Bottom of the lowest band, from local energies, in a rhombohedral lattice with space group R3

A particle in the infinite continuum has H = −∇² + V, where

V = 0.8 C₁ − 0.6 C₂ + 0.5 C₃
C₁ = cos(x + z) + cos(y − z) + cos(x − y − z)
C₂ = sin(x − 2z) − sin(y + 2z) − sin(x − y + 2z)
C₃ = sin(2x − y) − sin(x − 2y) − sin(x + y)

The coordinates are the phases bᵢ·r of the conventional cell's reciprocal basis, so ∇² = ∂x² + ∂x∂y + ∂y² + 0.25∂z², with energies in units of ħ²b₁²/2m. Reciprocal vectors G = (h, j, l) have integer entries with j + l − h divisible by 3, and |G|² = h² + hj + j² + 0.25l². Bound the least energy E₀, which is measured from V's mean.

Bounds are rounded outwards (lower ones down, upper ones up). Percentages come from the printed numbers.

Term by term V ≥ −(0.8×3 + 0.6×3 + 0.5×3) = −5.7, and subdividing the cell proves V ≥ v = −3.66. To improve on E₀ ≥ −3.66, write H = (∇ + ∇S)†·(∇ + ∇S) + ε, with S real and periodic. Here ε = V + ∇²S − |∇S|² is the local energy of exp(−S). The first term is nonnegative and annihilates exp(−S), so min ε ≤ E₀ ≤ max ε (Barta).

Build S from C₁, C₂ and C₃. Each symmetrized wave C below has −∇²C = tC, so its coefficient in ∇Cᵢ·∇Cⱼ is that in CᵢCⱼ times (tᵢ + tⱼ − t)/2.

wave | t | size at most
C₁ | 1.25 | 3
C₂ | 2 | 3
C₃ | 3 | 3
C₄ = sin(x + z) − sin(y − z) − sin(x − y − z) | 1.25 | 3
C₅ = cos(x − 2z) + cos(y + 2z) + cos(x − y + 2z) | 2 | 3
C₆ = sin 3z | 2.25 | 1
C₇ = cos(2x − y) + cos(x − 2y) + cos(x + y) | 3 | 3
C₈ = sin(2x − z) − sin(2y + z) − sin(2x − 2y + z) | 4.25 | 3
C₉ = cos(2x + 2z) + cos(2y − 2z) + cos(2x − 2y − 2z) | 5 | 3
C₁₀ = cos(x + 4z) + cos(y − 4z) + cos(x − y − 4z) | 5 | 3
C₁₁ = sin(2x − y + 3z) − sin(x − 2y − 3z) − sin(x + y − 3z) | 5.25 | 3
C₁₂ = sin(2x − y − 3z) − sin(x − 2y + 3z) − sin(x + y + 3z) | 5.25 | 3
C₁₃ = sin(3x − y + z) − sin(2x − 3y − z) − sin(x + 2y − z) | 7.25 | 3
C₁₄ = sin(3x − 2y − z) − sin(2x + y + z) − sin(x − 3y + z) | 7.25 | 3
C₁₅ = cos(3x − y − 2z) + cos(2x − 3y + 2z) + cos(x + 2y + 2z) | 8 | 3
C₁₆ = cos(3x − 2y + 2z) + cos(2x + y − 2z) + cos(x − 3y − 2z) | 8 | 3
C₁₇ = cos(2x − 4z) + cos(2y + 4z) + cos(2x − 2y + 4z) | 8 | 3
C₁₈ = cos 3x + cos 3y + cos(3x − 3y) | 9 | 3
C₁₉ = cos(4x − 2y) + cos(2x − 4y) + cos(2x + 2y) | 12 | 3

C₁² = 3/2 + C₅ + C₇ + (1/2) C₉, so |∇C₁|² = 15/8 + (1/4) C₅ − (1/4) C₇ − (5/8) C₉
C₁C₂ = −C₄ − (3/2) C₆ + (1/2) C₈ − (1/2) C₁₁ + (1/2) C₁₂, so ∇C₁·∇C₂ = −C₄ − (3/4) C₆ − (1/4) C₈ + (1/2) C₁₁ − (1/2) C₁₂
C₁C₃ = (1/2) C₁₃ + (1/2) C₁₄, so ∇C₁·∇C₃ = −(3/4) C₁₃ − (3/4) C₁₄
C₂² = 3/2 + C₇ − C₁₀ − (1/2) C₁₇, so |∇C₂|² = 3 + (1/2) C₇ + (1/2) C₁₀ + C₁₇
C₂C₃ = −(1/2) C₁₅ + (1/2) C₁₆, so ∇C₂·∇C₃ = (3/4) C₁₅ − (3/4) C₁₆
C₃² = 3/2 − C₇ + C₁₈ − (1/2) C₁₉, so |∇C₃|² = 9/2 − (3/2) C₇ − (3/2) C₁₈ + (3/2) C₁₉

For S = s₁C₁ + s₂C₂ + s₃C₃, ε has mean −1.875 s₁² − 3 s₂² − 4.5 s₃², and its terms include C₁ times 0.8 − 1.25 s₁, C₂ times −0.6 − 2 s₂ and C₃ times 0.5 − 3 s₃.

The coefficients 0.64, −0.3 and 1/6 would make ∇²S cancel V. Tuned for a term-by-term estimate, S = −0.28 C₂ + 0.16 C₃ gives
ε = −0.3504 + 0.8 C₁ − 0.04 C₂ + 0.02 C₃ − 0.0008 C₇ − 0.0392 C₁₀ + 0.0672 C₁₅ − 0.0672 C₁₆ − 0.0784 C₁₇ + 0.0384 C₁₈ − 0.0384 C₁₉.
The waves add up to at most 3.569 in size, so E₀ ≥ −3.92, which is no better than v.

Tuned for the true minimum, S = 0.32 C₁ − 0.21 C₂ + 0.087 C₃ gives
ε = −0.3583605 + 0.4 C₁ − 0.18 C₂ + 0.239 C₃ − 0.1344 C₄ − 0.0256 C₅ − 0.1008 C₆ + 0.0149035 C₇ − 0.0336 C₈ + 0.064 C₉ − 0.02205 C₁₀ + 0.0672 C₁₁ − 0.0672 C₁₂ + 0.04176 C₁₃ + 0.04176 C₁₄ + 0.027405 C₁₅ − 0.027405 C₁₆ − 0.0441 C₁₇ + 0.0113535 C₁₈ − 0.0113535 C₁₉.
At (0, 0, π), ε ≈ −1.60, and subdivision proves −1.66 ≤ ε ≤ 1.6 everywhere.

Since min ε is concave in S, it can be maximized numerically, and then proved by subdivision. The listed waves join S in order of their terms' sizes in the last ε above. The shortfall is measured from the upper end of −1.1456 ≤ E₀ ≤ −1.1455, which Ritz's method and a Schur complement give in 513 fully symmetric functions (the ground state is positive, so it has that symmetry).

waves in S | rounded coefficients of C₁, C₂, C₃ | E₀ ≥ | relative shortfall | time
C₁, C₂ and C₃ | 0.31, −0.21, 0.087 | −1.652 | 44% | 0.2 s
+ C₄, C₁₁ | 0.38, −0.19, 0.084 | −1.551 | 35% | 0.9 s
+ C₉, C₁₂, C₁₇ | 0.41, −0.24, 0.093 | −1.466 | 28% | 2.2 s
+ C₆, C₈, C₁₃, C₁₄, C₁₅ | 0.46, −0.22, 0.11 | −1.344 | 17% | 0.7 s
+ C₅, C₇, C₁₀, C₁₆, C₁₈, C₁₉ | 0.45, −0.24, 0.11 | −1.277 | 11% | 0.8 s
+ 19 more from the previous row's ε | 0.45, −0.28, 0.12 | −1.225 | 6.9% | 1.4 s

Add one wave to C₁, C₂ and C₃ and optimize again, for six of the 16 others. C₄ with a rounded coefficient of −0.15 gives E₀ ≥ −1.580 (removing 14% of the shortfall), C₉ with 0.017 gives −1.544 (21%), C₁₁ with 0.017 gives −1.628 (4.7%), C₁₂ with −0.016 gives −1.626 (5.1%), C₁₃ with −0.0057 gives −1.626 (5.1%) and C₁₇ with −0.011 gives −1.536 (23%).

Second-order perturbation theory gives −0.8²×(3/2)/1.25 − 0.6²×(3/2)/2 − 0.5²×(3/2)/3 ≈ −1.163, which is provably too low, by about 1.5% of |E₀|.